Anticommuting sets for an Ising model with Dzyaloshinskii–Moriya terms on an infinite chain

Each site has a spin ½ with Pauli matrices X, Y, Z, and a string is a product of these. H is the sum of h over all shifts of the site numbers. Enclose the ground-state energy per site, e₀, for
  (a) h = −2Z₁Z₂ + X₁Z₂ − Z₁X₂
  (b) h = −3Z₁Z₂ + X₁Z₂ − Z₁X₂
  (c) h = −4Z₁Z₂ + X₁Z₂ − Z₁X₂

Bounds are rounded outwards (lower ones down, upper ones up). Percentages come from the rounded numbers as printed.

(a) Giving each term its own lowest eigenvalue, e₀ ≥ −4. After averaging the state over shifts, a string and its shifts have the same mean. These terms anticommute:
  Z₁Z₂ with X₁Z₂, Z₁X₂, X₂Z₃
  X₁Z₂ with X₂Z₃
  Z₁X₂ with Z₂Z₃, Z₂X₃
A sum Σ aP of mutually anticommuting strings squares to Σ a², so it is at least −√(Σ a²). Splitting the terms into such groups,
  X₁Z₂ − 2Z₁Z₂ ≥ −√(1 + 4) = −√5
  −Z₁X₂ ≥ −1
and e₀ ≥ −1 − √5 ≥ −3.2361.

Putting a = ⟨P⟩ gives Σ⟨P⟩² ≤ 1 on any such set. These inequalities can be added with weights, even where the sets overlap. The weighted sets
  1 × {Z₁Z₂, X₁Z₂, X₂Z₃}
  1 × {Z₁X₂, Z₂Z₃, Z₂X₃}
add up to 2⟨Z₁Z₂⟩² + 2⟨X₁Z₂⟩² + 2⟨Z₁X₂⟩² ≤ 2. By Cauchy–Schwarz, with each squared coupling divided by its coefficient in that sum,
  ⟨h⟩² ≤ 2·(4/2 + 1/2 + 1/2) = 6,
so e₀ ≥ −√6 ≥ −2.4495.

For an upper bound, take the uniform mixture with Z₁Z₂ = Z₂Z₃ = 1, repeated every two sites. Only products of the fixed strings have nonzero means, so ⟨X₁Z₂⟩ = ⟨Z₁X₂⟩ = ⟨X₂Z₃⟩ = ⟨Z₂X₃⟩ = 0. The terms of h and of its shift by 1 give e₀ ≤ [−2 − 2]/2 = −2.

Hence −2.4495 ≤ e₀ ≤ −2, a gap of 22% of the trial energy's depth below the spectrum's mean (at 0). A ring of 12 sites gives −2.000 (uncertified).

(b) Term by term, e₀ ≥ −5. Grouping the terms,
  X₁Z₂ − 3Z₁Z₂ ≥ −√(1 + 9) = −√10
  −Z₁X₂ ≥ −1
and e₀ ≥ −1 − √10 ≥ −4.1623.

The weighted sets
  1 × {Z₁Z₂, X₁Z₂, X₂Z₃}
  1 × {Z₁X₂, Z₂Z₃, Z₂X₃}
add up to 2⟨Z₁Z₂⟩² + 2⟨X₁Z₂⟩² + 2⟨Z₁X₂⟩² ≤ 2. By Cauchy–Schwarz,
  ⟨h⟩² ≤ 2·(9/2 + 1/2 + 1/2) = 11,
so e₀ ≥ −√11 ≥ −3.3167.

For an upper bound, take the uniform mixture with Z₁Z₂ = Z₂Z₃ = 1, repeated every two sites. Then ⟨X₁Z₂⟩ = ⟨Z₁X₂⟩ = ⟨X₂Z₃⟩ = ⟨Z₂X₃⟩ = 0. The terms of h and of its shift by 1 give e₀ ≤ [−3 − 3]/2 = −3.

Hence −3.3167 ≤ e₀ ≤ −3, a gap of 11% of the trial energy's depth below the spectrum's mean (at 0). A ring of 12 sites gives −3.000.

(c) Term by term, e₀ ≥ −6. Grouping the terms,
  X₁Z₂ − 4Z₁Z₂ ≥ −√(1 + 16) = −√17
  −Z₁X₂ ≥ −1
and e₀ ≥ −1 − √17 ≥ −5.1232.

The weighted sets
  1 × {Z₁Z₂, X₁Z₂, X₂Z₃}
  1 × {Z₁X₂, Z₂Z₃, Z₂X₃}
add up to 2⟨Z₁Z₂⟩² + 2⟨X₁Z₂⟩² + 2⟨Z₁X₂⟩² ≤ 2. By Cauchy–Schwarz,
  ⟨h⟩² ≤ 2·(16/2 + 1/2 + 1/2) = 18,
so e₀ ≥ −3√2 ≥ −4.2427.

For an upper bound, take the uniform mixture with Z₁Z₂ = Z₂Z₃ = 1, repeated every two sites. Then ⟨X₁Z₂⟩ = ⟨Z₁X₂⟩ = ⟨X₂Z₃⟩ = ⟨Z₂X₃⟩ = 0. The terms of h and of its shift by 1 give e₀ ≤ [−4 − 4]/2 = −4.

Hence −4.2427 ≤ e₀ ≤ −4, a gap of 6.1% of the trial energy's depth below the spectrum's mean (at 0). A ring of 12 sites gives −4.000.